The F–F midpoint density in difluorine from energy bounds alone

Difluorine, F₂, has a bond of 1.40 Å along z. Ĥ is the Coulomb Hamiltonian of 10 electrons (8 more are frozen) in 8 orbitals: 1πu⁴ 3σg² 1πg⁴ of Hartree–Fock (RHF) in cc-pVTZ, and the span of their 3 most occupied MP2 natural virtuals. Its rounded integrals define a finite-basis problem, not the continuum one. Energies are in mEh, with totals counted from E(RHF) = −198.754 Eh. The Fock levels are 1πu −812, 3σg −754, 1πg −662, 3σu 225 and 2πu 1378. Percentages are uncertified weights of vectors in excitations i → a of the RHF determinant (only the largest are listed).

ψ is the lowest of 178 ¹Ag states (in D₂h), and A is the F–F midpoint density, the density of all electrons halfway between those nuclei (in a₀⁻³). Operators are projected on these states. Enclose ⟨A⟩ in ψ from the concavity of the lowest energy of Ĥ + λA, using a sharp floor under the second level and these trial states, found anew at each λ in fixed orbitals: configuration interaction truncated by excitation rank. Bounds are rounded outwards. Widths are taken from the printed bounds; other table entries, intermediate steps and diagnostics use unrounded values.

As exceptions, the worked example's bounds on ⟨A⟩, its δ, each λ* and ratios quoted in the text come from the printed numbers. The Ritz bound U is rounded up, and Temple's L down.

The RHF value is 0.31. A's spectrum lies between A₋ = 0.13 and A₊ = 0.31. With ψ as a trial state, the lowest ¹Ag level of Ĥ + λ(A − 0.31) obeys E₀(λ) ≤ E₀(0) + λ(⟨A⟩ − 0.31). So ⟨A⟩ is enclosed by a Ritz bound U ≥ E₀(0) and Temple's L = E − σ²/(β − E) ≤ E₀(±λ), where E and σ are a trial state's mean energy and spread. β is the second level (at λ = 0, 79% 1πg² → 3σu²) rounded down, and is proved by an untimed Cholesky factorization after lifting the lowest state. λ is in mEh per a₀⁻³.

CISDTQ (138 functions) has U = −117.239. At λ = 1000, L = −125.9176 − 23.689²/(417 + 125.9176) ≈ −126.952, so ⟨A⟩ ≥ 0.31 + (−126.952 + 117.239)/1000 ≈ 0.3002. At λ = −1000, L = −110.3101 − 22.082²/(418 + 110.3101) ≈ −111.234, so ⟨A⟩ ≤ 0.31 + (−117.239 + 111.234)/1000 ≈ 0.3040.
λ | E | σ | β | L | ⟨A⟩
−5000 | −91.788 | 19.6 | 419 | −92.541 | ≤ 0.3051
−2000 | −104.583 | 21.4 | 418 | −105.458 | ≤ 0.3042
−1000 | −110.310 | 22.1 | 418 | −111.234 | ≤ 0.3040
−500 | −113.597 | 22.5 | 417 | −114.548 | ≤ 0.3047
−200 | −115.736 | 22.7 | 417 | −116.702 | ≤ 0.3074
0 | −117.240 | 22.8 | 417 | −118.217 | –
200 | −118.813 | 23.0 | 417 | −119.801 | ≥ 0.2971
500 | −121.314 | 23.3 | 417 | −122.319 | ≥ 0.2998
1000 | −125.918 | 23.7 | 417 | −126.952 | ≥ 0.3002
2000 | −137.280 | 24.6 | 416 | −138.377 | ≥ 0.2994
5000 | −214.298 | 28.5 | 244 | −216.071 | ≥ 0.2902

Summed over excited states, the uncertified curvature −E₀″(0) is χ = 2×0.0176²/1083 (47% 1πu² → 3σu²) + 2×0.0232²/1206 (56% 3σg² → 3σu²) + 2×0.0145²/2544 (50% 3σg 1πg → 3σu 2πu) + … ≈ 1.72×10⁻⁶. If the uncertainty δ = U − L(0) = 0.978 and χ stayed constant, ±λ would give a width of 2δ/λ + χλ, which is least, 0.0037, at λ* = √(1.956/(1.72×10⁻⁶)) ≈ 1100. Of the actual 0.0038, rounding aside, about 49% comes from the errors of L, 47% from curvature and the rest from the error of U.

For each trial space, trying round λ in a range set by λ*, the excitation gap and A's spread, and with the width in units of 0.00734, the distance from RHF's 0.30964 to the uncertified true 0.30230:
trial | dimension | ms each | δ | λ* | best λ tried | lower | upper | width
RHF | 1 | <0.1 | 740 | 29000 | 5000, −20000 | A₋ | A₊ | 25
CISD | 26 | 0.3 | 41 | 6900 | 2000, −20000 | 0.277 | 0.309 | 4.4
CISDT | 68 | 0.4 | 27 | 5600 | 2000, −10000 | 0.283 | 0.308 | 3.4
CISDTQ | 138 | 0.9 | 0.98 | 1100 | ±1000 | 0.3002 | 0.3040 | 0.52
CISDTQ5 | 166 | 1 | 0.073 | 290 | ±200 | 0.3017 | 0.3029 | 0.16

From CISDTQ to CISDTQ5, δ shrinks 13-fold and the width 3.2-fold. The RHF value, 0.30964, is first excluded by CISD, and CISDTQ5 proves that correlation in this space lowers ⟨A⟩ by 0.0067 to 0.0080 a₀⁻³. The largest changes of occupation from RHF are 1πu −0.006, 3σg −0.082, 1πg −0.022, 3σu +0.087 and 2πu +0.023 (uncertified).

Varying F–F, with new orbitals but λ kept near its best value above, CISDTQ5 gives:
F–F | RHF value | β − U | δ | λ | lower | upper
1.20 Å | 0.5413 | 983 | 0.028 | ±200 | 0.53677 | 0.53723
1.40 Å | 0.3096 | 534 | 0.073 | ±200 | 0.3017 | 0.3029
1.60 Å | 0.1813 | 289 | 0.16 | ±500 | 0.1699 | 0.1719
1.90 Å | 0.0826 | 115 | 0.50 | 500, −1000 | 0.0690 | 0.0720
2.20 Å | 0.0405 | 50 | 1.4 | ±1000 | 0.0287 | 0.0324

So ⟨A⟩ falls at each step from 1.20 Å to 2.20 Å.